Order of two Bloch levels at X in a face-centred cubic lattice with space group F4̄3m

A particle in the infinite continuum has H = −∇² + V, with

V = −1.5 C₁ − 0.3 C₂
C₁ = cos x cos y cos z
C₂ = sin 3x sin y sin z + cyclic

Lengths are in units of a/2π and energies of (2πħ/a)²/2m, for a cube of side a. Reciprocal vectors G = (h, j, l) have integer entries that are all even or all odd, and |G|² = h² + j² + l².

At Bloch vector k = (1, 0, 0), sector A is even under (x, y, z) → (x, −z, −y), and odd under (−x, −y, z). Sector B is even under (x, −z, −y) and (−x, −y, z). Bound their lowest levels, E_A and E_B, and Δ = E_B − E_A. “+ cyclic” adds the two images, under x → y → z → x, of all the terms before it in its sum.

Bounds are rounded outwards (lower ones down, upper ones up), and each term in a sum's upper bound is rounded up. Percentages and bounds on Δ come from the printed numbers.

Term by term V ≥ −(1.5×1 + 0.3×3) = −2.4, and subdividing the cell proves V ≥ v = −1.51.

Sector A has symmetrized waves of kinetic energy 1, 2, 5, …, of which six are needed.

function | kinetic energy t | mean square
f₁ = sin x | 1 | 1/2
f₂ = cos 2x sin y sin z | 6 | 1/8
f₃ = sin 2x cos y cos z | 6 | 1/8
f₄ = sin 3y sin z + sin y sin 3z | 10 | 1/2
f₅ = cos 2x sin 3y sin z + cos 2x sin y sin 3z | 14 | 1/4
f₆ = cos 4x sin y sin z | 18 | 1/8

C₁f₁ = (1/2) f₃
C₂f₁ = (1/2) f₂ + (1/2) f₄ − (1/2) f₅ − (1/2) f₆
Vf₁ = −0.15 f₂ − 0.75 f₃ − 0.15 f₄ + 0.15 f₅ + 0.15 f₆

So f₁ has energy θ = 1, and squared couplings (after normalization) w₂ = 0.15²/4 = 0.005625, w₃ = 0.75²/4 = 0.140625, w₄ = 0.15² = 0.0225, w₅ = 0.15²/2 = 0.01125 and w₆ = 0.15²/4 = 0.005625. W = V − v is nonnegative with mean 1.51 in f₁, so Cauchy–Schwarz gives W ≥ |Wf₁⟩⟨Wf₁|/⟨f₁, Wf₁⟩ (Aronszajn). This rank-one term lifts the lowest level of −∇² + v from −0.51 to at least E, for any E between that and the next level, 0.49, at which Σ w/(t + v − E) ≤ 1.51²/(E + 0.51) − 1.51. At E = 0.48 the left side is 0.14625/4.01 + 0.0225/8.01 + 0.01125/12.01 + 0.005625/16.01 ≤ 0.037 + 0.003 + 0.001 + 0.001 = 0.042 and the right is at least 0.793, so E_A ≥ 0.48. V averages 0 in f₃, so f₁ + u f₃ has energy (1 − 0.375 u + 1.5 u²)/(1 + 0.25 u²), and u = 0.15 gives E_A ≤ 0.98.

Sector B starts at t = 1, 2, 5, …, of which six are needed.

function | t | mean square
g₁ = cos x | 1 | 1/2
g₂ = cos y cos z | 2 | 1/4
g₃ = cos 2x cos y cos z | 6 | 1/8
g₄ = sin 2x sin y sin z | 6 | 1/8
g₅ = sin 2x sin 3y sin z + sin 2x sin y sin 3z | 14 | 1/4
g₆ = sin 4x sin y sin z | 18 | 1/8

C₁g₁ = (1/2) g₂ + (1/2) g₃
C₂g₁ = (1/2) g₄ + (1/2) g₅ + (1/2) g₆
Vg₁ = −0.75 g₂ − 0.75 g₃ − 0.15 g₄ − 0.15 g₅ − 0.15 g₆

Here θ = 1, and w₂ = 0.75²/2 = 0.28125, w₃ = 0.75²/4 = 0.140625, w₄ = 0.15²/4 = 0.005625, w₅ = 0.15²/2 = 0.01125 and w₆ = 0.15²/4 = 0.005625. Now W has mean 1.51, and E = 0.27 lies between −0.51 and 0.49. The sum is 0.28125/0.22 + 0.14625/4.22 + 0.01125/12.22 + 0.005625/16.22 ≤ 1.279 + 0.035 + 0.001 + 0.001 = 1.316, against 1.51²/0.78 − 1.51 ≥ 1.413, so E_B ≥ 0.27. V averages 0 in g₂, so g₁ + u g₂ has energy (1 − 0.75 u + u²)/(1 + 0.5 u²), and u = 0.61 gives E_B ≤ 0.78.

So far −0.71 ≤ Δ ≤ 0.3, which leaves the order open. Now let P project on a sector's n functions of least kinetic energy, listed above or not. Ritz's upper bound ignores the rest. Schur's lower bound keeps the couplings to them, but lowers V to −1.51 among them. Aronszajn's lowers W = V + 1.51 ≥ 0 to WP(PWP)⁻¹PW, and also bounds the second level, which Temple's inequality needs.

sector | n | Ritz (upper) | Schur | Aronszajn | Temple | (upper − best lower)/splitting | time
A | 1 | 1.00 | 0.48 | 0.48 | no bound | 221% | 5 ms
A | 3 | 1.000 | 0.954 | 0.956 | 0.810 | 19% | 5 ms
A | 8 | 0.9707 | 0.9662 | 0.9662 | 0.9310 | 1.9% | 6 ms
A | 18 | 0.9668666 | 0.9668606 | 0.9668607 | 0.9667357 | 0.0025% | 7 ms
A | 40 | 0.96686114 | 0.96686106 | 0.96686106 | 0.96685816 | 3.4×10⁻⁵% | 12 ms
B | 1 | 1.00 | 0.14 | 0.28 | −0.29 | 306% | 4 ms
B | 3 | 0.761 | 0.721 | 0.723 | 0.640 | 16% | 4 ms
B | 8 | 0.7325 | 0.7311 | 0.7311 | 0.7202 | 0.59% | 4 ms
B | 18 | 0.731302 | 0.731254 | 0.731254 | 0.730654 | 0.020% | 5 ms
B | 40 | 0.73125773 | 0.73125766 | 0.73125766 | 0.73125592 | 3.0×10⁻⁵% | 9 ms

Hence −0.23560348 ≤ Δ ≤ −0.23560333, and B is lower. Among all the levels at this k (uncertified), E_A is band 2 and E_B is band 1.

First-order perturbation theory gives Δ = 0, missing the splitting. Second order gives 1 − 0.14625/5 − 0.0225/9 − 0.01125/13 − 0.005625/17 ≈ 0.967054 for A, which is provably too high, by about 0.082% of |Δ|. For B it gives 1 − 0.28125/1 − 0.14625/5 − 0.01125/13 − 0.005625/17 ≈ 0.688304, which is provably too low, by about 18% of |Δ|.

Against E_B ≈ 0.731258, at n = 8 the Ritz value, 0.732491, is 0.001233 too high and the Schur bound, 0.731125, is 0.000133 too low. The omitted part of the state has mean kinetic energy 15 and mean potential −0.2 (uncertified), where the bound assumes −1.51. Giving every omitted function the least of their kinetic energies, 10, makes the Schur bound 0.730271, which multiplies its error by 7.4. Using the floor −2.4 instead makes the Schur bound 0.731017, which multiplies its error by 1.8.